Ground-state bootstrap of two coupled Kerr oscillators with one- and two-photon driving

Bosonic modes a and b have, with no cut-off on the number of quanta,
  H = a†²a² − 2a†a − 0.5(a†² + a²) + 2b†²b² − 3b†b − 3(b† + b) + 2(a†b + b†a) − 0.25(a†b† + ab).
Bound its lowest eigenvalue E₀ on both sides.

Bounds, including derived ones, are rounded outwards (lower ones down, upper ones up). Widths and growth factors come from the printed numbers, and keep two significant digits.

Means are taken in a ground state, averaged over complex conjugation, so they are real. The equations of motion are
  [a, H] = 2a†a² − a† − 2a − 0.25b† + 2b
  [b, H] = 4b†b² − 0.25a† + 2a − 3b − 3
Stationarity, ⟨[O, H]⟩ = 0, gives
  O = a: 2⟨a†a²⟩ − 3⟨a⟩ + 1.75⟨b⟩ = 0
  O = b: 4⟨b†b²⟩ + 1.75⟨a⟩ − 3⟨b⟩ − 3 = 0
  O = a²: 4⟨a†a³⟩ − 2⟨a²⟩ − 2⟨a†a⟩ + 4⟨ab⟩ − 0.5⟨b†a⟩ − 1 = 0
  O = a†b: −2⟨a†b†a²⟩ + 4⟨b†²ab⟩ − 0.25⟨a²⟩ + 2⟨a†a⟩ + ⟨ab⟩ − ⟨b†a⟩ + 0.25⟨b²⟩ − 2⟨b†b⟩ − 3⟨a⟩ = 0
  O = ab: 2⟨a†a²b⟩ + 4⟨b†ab²⟩ + 2⟨a²⟩ − 0.25⟨a†a⟩ − 5⟨ab⟩ − ⟨b†a⟩ + 2⟨b²⟩ − 0.25⟨b†b⟩ − 3⟨a⟩ − 0.25 = 0
No operator lowers the ground energy, so ⟨O†[H, O]⟩ ≥ 0:
  O = a: −2⟨a†²a²⟩ + ⟨a²⟩ + 2⟨a†a⟩ + 0.25⟨ab⟩ − 2⟨b†a⟩ ≥ 0
  O = a†: 2⟨a†²a²⟩ − ⟨a²⟩ + 2⟨a†a⟩ − 0.25⟨ab⟩ + 2⟨b†a⟩ − 2 ≥ 0
  O = b: −4⟨b†²b²⟩ + 0.25⟨ab⟩ − 2⟨b†a⟩ + 3⟨b†b⟩ + 3⟨b⟩ ≥ 0
  O = b†: 4⟨b†²b²⟩ − 0.25⟨ab⟩ + 2⟨b†a⟩ + 5⟨b†b⟩ − 3⟨b⟩ − 3 ≥ 0
  O = a†a: 2⟨a²⟩ + 0.25⟨ab⟩ − 2⟨b†a⟩ ≥ 0
  O = a†b: 2⟨a†²b†a²b⟩ − 4⟨a†b†²ab²⟩ + 0.25⟨a†a²b⟩ − 2⟨a†b†a²⟩ − ⟨b†a²b⟩ + 5⟨a†b†ab⟩ − 0.25⟨b†ab²⟩ + 2⟨b†²ab⟩ − 4⟨b†²b²⟩ + 3⟨a†ab⟩ + 0.5⟨ab⟩ − 2⟨b†a⟩ + ⟨b†b⟩ + 3⟨b⟩ ≥ 0

For a short certificate, H equals −18.3 + v†Gv, where the positive pivots of G's Gaussian elimination show that it is a sum of squares:
  v = (b†b, a†a, b, a, b†, a†, 1), G = [2, 0, 1.09, 0.41, −1.09, −0.41, −4.2; 0, 1, −0.232, −0.729, 0.232, 0.729, −2.53; 1.09, −0.232, 2.524, 1.56, 0, −0.248, −3.1; 0.41, −0.729, 1.56, 1.418, −0.002, −0.5, 0.3; −1.09, 0.232, 0, −0.002, 0.876, 0.44, 1.19; −0.41, 0.729, −0.248, −0.5, 0.44, 0.642, −1.029; −4.2, −2.53, −3.1, 0.3, 1.19, −1.029, 16.782], pivots ≈ 2.0, 1.0, 1.9, 0.076, 0.0023, 0.0055, 0.061
So E₀ ≥ −18.3.

By themselves, squares O†O with O above degree 2 add nothing, since their leading terms can't cancel. They count in the rows that impose both ⟨O†O⟩ ≥ 0 and ⟨O†[H, O]⟩ ≥ 0. The table has the least and greatest ⟨H⟩ that the constraints allow, for all O up to a degree, from exactly checked semidefinite duals. The width between them is relative to 2.24, the best upper bound's gain over the best coherent state, whose energy is about −15.702.

constraints | free moments | lower | upper | width | seconds
squares only | 37 | −17.9471 | none | — | 0.05
both, degree 2 | 51 | −17.9469 | −8.95 | 4.0 | 0.1
both, degree 3 | 120 | −17.938272 | −17.923 | 0.0068 | 2
both, degree 4 | 228 | −17.93824427 | −17.9382400 | 1.9×10⁻⁶ | 29

A trial state with 30 oscillator states a mode gives E₀ ≤ −17.93824425. With constraints left out at degree 3, each bound's distance from the opposite end of the best interval, [−17.93824427, −17.93824425], grows by the factor in brackets:

restriction | lower | upper
O above degree 2 only annihilates | −17.9441 (×210) | −11.02 (×450)
O above degree 2 has at most one creation operator | −17.9410 (×99) | −15.06 (×190)
no O above degree 2 mixes modes | −17.9393 (×38) | −16.35 (×100)
⟨O†[H, O]⟩ ≥ 0 only to degree 2, stationarity kept | −17.93906 (×29) | −16.21 (×110)
⟨O†O⟩ only to degree 2 | −17.9432 (×180) | −17.36 (×38)

With ⟨H⟩ at most the trial state's energy, the constraints bound other means, beside uncertified values.

mean of | certified at degree 3 | an optimum with squares only
a†a | [2.52932, 2.52943] | 2.53
b†b | [2.08823, 2.08828] | 2.09
a†²a² | [5.05992, 5.06036] | 5.05
a† + a | [−3.05063, −3.05050] | −3.05
a†² + a² | [3.91251, 3.91271] | 3.90
a†b + b†a | [−4.41444, −4.41426] | −4.41
a†b† + ab | [−3.76801, −3.76780] | −3.76
a†b†ab | [4.97938, 4.97964] | 4.98

The best coherent state, rounded to a = −1.5 and b = 1.3, gives E₀ ≤ −15.670. The ratio ⟨a†²a²⟩/⟨a†a⟩² is in [0.7908, 0.7910], so the number distribution is narrower than Poisson's. The variance of a + a† is in [0.6648, 0.6661], below the vacuum's 1. The covariance of a†a and b†b is negative, in [−0.30278, −0.30216].